Glauber dynamics of the Ising ferromagnet in a field on the square lattice

Every site of the square lattice (each site has 4 neighbours) has a spin + or −. A configuration's weight has a factor 5/3 per bond with equal spins and 2 per +. At rate 1 each site is redrawn given the rest. Bound the generator's least nonzero decay rate Δ, for all large periodic systems whose sides are multiples of 6 cells.

All bounds and ranges are rounded outwards (lower limits down, upper ones up). The percentage width comes from the printed bounds.

Dobrushin's bound. A one-site difference between two coupled copies heals at rate 1. It spreads to a neighbour no faster than its influence, the total variation by which it changes that neighbour's law. So Δ ≥ 1 − Σ influence. Throughout, outside neighbours are treated as independent, even if shared or adjacent, which only adds cases. A site's law, as one neighbour (the partner) changes, with one row for each value of its odds:
other neighbours | odds +:− without the partner | P(+) if the partner is +, − | influence (decimals rounded up)
+++ | 250:27 | 1250/1331, 50/59 | 0.0917
++− | 10:3 | 50/59, 2/3 | 32/177
+−− | 6:5 | 2/3, 18/43 | 32/129
−−− | 54:125 | 18/43, 162/787 | 0.2128
Here 1 − (4·32/129) gives Δ ≥ 1/129.

Pairs. Minus the generator is a sum H of projectors hₓ = 1 − (conditional average over site x), which commute unless adjacent, so H² ≥ H + Σ{h,h′} over bonds. Also {h,h′} ≥ −c(h + h′), with c the two sites' maximal correlation given the rest. The largest distinct values:
their odds without each other | joint weights | c²
6:5, 6:5 | [[36,18], [18,25]] | 576²/(54·43·54·43) = 1024/16641
So the largest c equals the largest influence, and this gains nothing on Dobrushin.

The coefficient of h may depend on the other sites, which h leaves alone. An exact check shows {h,h′} + ah + a′h′ ≥ 0 with these a, listed by the site's odds without its partner, for partner +, −:
250:27 → 0.208, 0.021; 10:3 → 0.27, 0.08; 54:125 → 0.345, 0.208; 6:5 → 0.335, 0.162
Over its bonds, a site's a add up to 4·0.208 = 0.832 amid ++++; 0.021 + 3·0.27 = 0.831 amid +++−; 2·0.08 + 2·0.335 = 0.83 amid ++−−; 0.345 + 3·0.162 = 0.831 amid +−−−; 4·0.208 = 0.832 amid −−−−. The largest possible sum is 0.832, so Δ ≥ 0.168.

Clusters. A semidefinite program shares the products in H² among the bonds and the connected sets of k sites, so that each set's Σb{h,h′} + Σah is ≥ 0 for every boundary. Then Δ ≥ 1 − Σa, summed over the sets that contain a site.
k | shapes | boundary cases | Δ ≥ (each a constant) | Δ ≥ (each a depends on the neighbours) | unknowns in the latter | seconds
2 | 1 | 10 | 0.00774 | 0.171 | 8 | 0.01
3 | 1 | 40 | 0.0418 | 0.215 | 27 | 0.05
4 | 3 | 149 | 0.0916 | 0.267 | 61 | 0.9
5 | 4 | 663 | 0.130 | 0.329 | 153 | 28
Without the positive products of non-neighbours, k = 5 gives 0.204.

Upper bound. Δ ≤ ⟨H²⟩/⟨H⟩ for any test function. Take Σεₓuₓ, with u = 1, −1 on +, − and ε of one sign. With dₓ = hₓuₓ, the ratio is 1 + 2Σ_bonds Re(ε*ε′)⟨dd′⟩/Σ_sites |ε|²⟨d²⟩. Each average lies between its extremes over all boundary conditions of a surrounding patch:
patch | ⟨d²⟩ | ⟨dd′⟩ | Δ ≤
8 sites (0.01 s) | 0.325 to 0.738 | −0.162 to −0.036 | 0.805
10 sites (0.01 s) | 0.333 to 0.67 | −0.14 to −0.038 | 0.774
14 sites (0.01 s) | 0.342 to 0.591 | −0.107 to −0.04 | 0.730
20 sites (0.3 s) | 0.349 to 0.475 | −0.0805 to −0.0423 | 0.644
Per cell, the last is 1 + (−4·0.0423)/(0.475). So 0.329 ≤ Δ ≤ 0.644, a width of 49% of the upper bound.